Bound states of a network with seven attractive vertices and three leads

The wires are AC, CD, DE, EI, FG, GI of length 1; AB, DF, FH, HI of length 2. Half-infinite leads start at C (two of them) and F. A continuous ψ has the energy ∫ψ′² + Σαψ(vertex)², with α = −1 at A, B, C, E, F, G and H; α = 0 at D and I. Count the levels λ = −κ² below the continuum, and bound them.

Bounds on λ and κ are rounded outwards (lower ones down, upper ones up), and for the supersolution κ coth κℓ is rounded down and κ/sinh κℓ up. Percentages and factors come from the printed bounds, and are rounded up.

For given vertex values, named after the vertices, the least energy is approached with ψ linear on the wires and nearly constant on the leads:

A²/2 − B²/2 + C² + 5D²/2 + E² + F² + G² + 5I²/2 − AB − 2AC − 2CD − 2DE − DF − 2EI − 2FG − FH − 2GI − HI
= −(1/2)(B + A)² + (A − C)² + (E − D − I)² + (G − F − I)² + (3/2)(D − 2C/3 − F/3 − 2I/3)² − (2/3)(C + F/2 + I)² + (1/2)(I − 2F − H)² − 2(F + 3H/4)² + (5/8)H².

With three negative squares, there are exactly three negative levels.

Cutting every wire at its midpoint lowers all levels, and forcing ψ = 0 at a vertex's neighbours raises the lowest. Either way, each attractive vertex is left at the centre of a star, whose κ solves one equation.

vertex | cut star | pinned star
A | κ[tanh(κ/2) + tanh(κ)] = 1, κ ≤ 0.888 | unbound: Σ1/ℓ = 3/2 ≥ 1
B | κ[tanh(κ)] = 1, κ ≤ 1.2 | κ[coth(2κ)] = 1, κ ≥ 0.957
C | κ[2 + 2 tanh(κ/2)] = 1, κ ≤ 0.416 | unbound: Σ1/ℓ = 2 ≥ 1
E, G | κ[2 tanh(κ/2)] = 1, κ ≤ 1.044 | unbound: Σ1/ℓ = 2 ≥ 1
F | κ[1 + tanh(κ/2) + 2 tanh(κ)] = 1, κ ≤ 0.474 | unbound: Σ1/ℓ = 2 ≥ 1
H | κ[2 tanh(κ)] = 1, κ ≤ 0.772 | unbound: Σ1/ℓ = 1 ≥ 1

So −1.44 ≤ λ₁ ≤ −0.915.

For given vertex values, the least energy plus κ²∫ψ² is a quadratic form. Its matrix Q has the diagonal α + κ×(leads) + Σκ coth κℓ and the off-diagonals −κ/sinh κℓ. At κ = 1.03, (κ coth κℓ, κ/sinh κℓ) is (1.330, 0.843) for ℓ = 1; (1.064, 0.267) for ℓ = 2. Rounded down and applied to (13, 55, 4, 2, 2, 1, 2, 1, 1), Q gives

A: 1.394×13 − 0.267×55 − 0.843×4 = 0.065
B: 0.064×55 − 0.267×13 = 0.049
C: 3.720×4 − 0.843×(13 + 2) = 2.235
D: 3.724×2 − 0.843×(4 + 2) − 0.267×1 = 2.123
E: 1.660×2 − 0.843×(2 + 1) = 0.791
F: 3.488×1 − 0.267×(2 + 1) − 0.843×2 = 1.001
G: 1.660×2 − 0.843×(1 + 1) = 1.634
H: 1.128×1 − 0.267×(1 + 1) = 0.594
I: 3.724×1 − 0.843×(2 + 2) − 0.267×1 = 0.085

Such a positive vector with no negative row (a supersolution) makes Q positive semidefinite, so λ₁ ≥ −1.0609. In general Q has one negative pivot for each level below −κ². Take the pivots from A to I.

At κ = 1.027 they are 1.39, 0.0098, 0.498, 2.29, 1.35, 3.44, 1.45, 1.10, 2.59, and at 1.026 the negative one is D's −1.1, so −1.0548 ≤ λ₁ ≤ −1.0526.
At κ = 0.64 they are 0.880, −0.422, 1.95, 2.57, 0.925, 2.19, 0.866, 0.395, 0.0041, and at 0.639 the negative ones are B's −0.42 and I's −0.011, so −0.4096 ≤ λ₂ ≤ −0.4083.
At κ = 0.236 they are 0.555, −0.882, 0.580, 0.880, −0.079, 4.81, 0.833, 0.013, 0.225, and at 0.235 the negative ones are B's −0.88, E's −0.091 and I's −6.1, so −0.05570 ≤ λ₃ ≤ −0.05522.

Against those upper bounds, κ² of the deepest cut stars overstates the binding energies by at most 37%, a factor of 2.7 and a factor of 20, and the supersolution, with κ set just above the numerical ground state's, overstates the first by at most 0.79%.

With R the inverse of the zero-energy form's matrix, changing one α by −1/Rᵥᵥ makes that form singular, and a level passes through zero.

vertex | α | Rᵥᵥ | the count becomes
A | −1 | −2/5 | 2 for α ≥ 3/2
B | −1 | −12/5 | 2 for α ≥ −7/12 ≈ −0.583
C | −1 | −7/5 | 2 for α ≥ −2/7 ≈ −0.286
D | 0 | 0 | 3 for every α
E | −1 | 7/5 | 4 for α < −12/7 ≈ −1.71
F | −1 | 2/5 | 4 for α < −7/2
G | −1 | 1 | 4 for α < −2
H | −1 | 8/5 | 4 for α < −13/8 ≈ −1.63
I | 0 | 2/5 | 4 for α < −5/2